The magnetization curve of the spin-(½, 1, 1) Heisenberg bond-alternating diamond chain

Each cell n ∈ ℤ has spins aₙ, bₙ and cₙ of lengths ½, 1 and 1 (ħ = 1), and

H = H₀ − h Sᶻ_total, with H₀ = Σₙ [aₙ·bₙ + aₙ·cₙ + 2 (bₙ·aₙ₊₁ + cₙ·aₙ₊₁) + 0.75 bₙ·cₙ].

Bound M, the ground state's Sᶻ per cell, for h ≥ 0.

Bounds on energies, M and h are rounded outwards (lower ones down, upper ones up). Widths come from the printed bounds.

Let e(h) be the ground-state energy per cell. At h = 5.4, the translates of

K = a₁·b₁ + a₁·c₁ + 2 b₁·a₂ + 2 c₁·a₂ + 0.75 b₁·c₁ − 2 aᶻ₁ − 3.4 aᶻ₂ − 5.4 bᶻ₁ − 5.4 cᶻ₁

add up to H. The lowest sectors of K begin at −5.560 for total Sᶻ = 0 (10 states), −11.197 for 1 (8), −11.207 for 2 (4) and −9.75 for 3 (1). So e(5.4) ≥ −11.207.

Below, L ≤ e comes in the same way from clusters of up to seven spins, with the best added operator that cancels between translates. These are separate certificates, which are not printed, and L(5.4) = −11.1597 improves on the bound from K. A matrix-product state with ⟨H₀⟩ ≤ ε and magnetization m (both rounded safely) gives e ≤ U = ε − hm, rounded up. Reversing all spins shows that M ≥ 0 for h > 0. A ground state at h is a trial state at h′, so (h′ − h)M ≤ U(h) − L(h′), and the best h′ on each side gives the last column. A cluster certificate proves M = 2.5 for h > 7.501.

h | ε | m | U | L | proved M
0 | −3.0568 | 1.5 | −3.0568 | −3.08 | within ±1.51
0.6 | −3.0568 | 1.5 | −3.9568 | −3.9639 | 1.461 to 1.501
1.2 | −3.0568 | 1.5 | −4.8568 | −4.8614 | 1.488 to 1.501
1.8 | −3.0568 | 1.5 | −5.7568 | −5.7604 | 1.4940 to 1.5009
2.4 | −3.0568 | 1.5 | −6.6568 | −6.65991 | 1.4961 to 1.5010
3 | −3.0568 | 1.5 | −7.5568 | −7.5598 | 1.4974 to 1.5013
3.6 | −3.0568 | 1.5 | −8.4568 | −8.4597 | 1.4980 to 1.5017
4.2 | −3.0568 | 1.5 | −9.3568 | −9.3597 | 1.4985 to 1.5025
4.8 | −3.0568 | 1.5 | −10.2568 | −10.2597 | 1.4988 to 1.5048
5.4 | −3.0568 | 1.5 | −11.1568 | −11.1597 | 1.499 to 1.510
6 | −3.0568 | 1.5 | −12.0568 | −12.0625 | 1.49 to 1.81
6.6 | −0.5862 | 1.8961 | −13.1004 | −13.142 | 1.72 to 2.10
7.2 | 1.2982 | 2.1686 | −14.3157 | −14.358 | 1.95 to 2.40
7.8 | 3.75 | 2.5 | −15.75 | −15.75 | 2.5

The trial energy −3.0568 − 1.5h exceeds L(0.6) by at most 0.0071 and L(5.4) by at most 0.0029, so 1.5 − 0.0071/(h − 0.6) ≤ M ≤ 1.5 + 0.0029/(5.4 − h) in between. For 1.5 ≤ h ≤ 4.5, this keeps M within 1.492 to 1.504, where 3/2 is 3/5 of saturation. The trial state at h = 0 has, averaged over n, ⟨aᶻₙ⟩ = −0.377, ⟨bᶻₙ⟩ = 0.939, ⟨cᶻₙ⟩ = 0.939, ⟨aₙ·bₙ⟩ = −0.509, ⟨aₙ·cₙ⟩ = −0.509, ⟨bₙ·aₙ₊₁⟩ = −0.697, ⟨cₙ·aₙ₊₁⟩ = −0.697 and ⟨bₙ·cₙ⟩ = 1.000.

At h = 3, the rows 1.2 and 5.4 give (−4.8614 + 7.5568)/1.8 ≤ M ≤ (−7.5568 + 11.1597)/2.4. That interval depends on the cluster (a run of sites in the order a₁, b₁, c₁, a₂, …) as follows. The row a₁…a₂ beats the −11.207 of K on the same cluster, because K has only simple weights and no other added operator.

best of up to three clusters of each length, by the sum of both L | L(1.2) | L(5.4) | M(3) | width, as a part of saturation | time
a₁…a₂ | −5.298 | −11.199 | 1.25 to 1.52 | 11% | 0.1 s
a₁…b₂ | −5.16 | −11.194 | 1.33 to 1.52 | 7.6% | 0.3 s
a₁…c₂ | −4.886 | −11.186 | 1.483 to 1.513 | 1.2% | 0.7 s
first table (up to 7 spins) | −4.8614 | −11.1597 | 1.4974 to 1.5013 | 0.16% | 2 s

The rounded table can't prove an exactly flat plateau, but it limits how wide one can be. A state of magnetization M has ⟨H₀⟩ ≥ L + hM for every row of the first table. To be a ground state it must lie at or below every trial energy, which is possible only between the fields listed here for chosen values of M.

M | ⟨H₀⟩ ≥ | lowest h | highest h
1/2 | −3.08 | 0 | (−3.0568 + 3.08)/(1.5 − 0.5) ≤ 0.03
3/2 | −3.0597 | 0 | (−0.5862 + 3.0597)/(1.8961 − 1.5) ≤ 6.25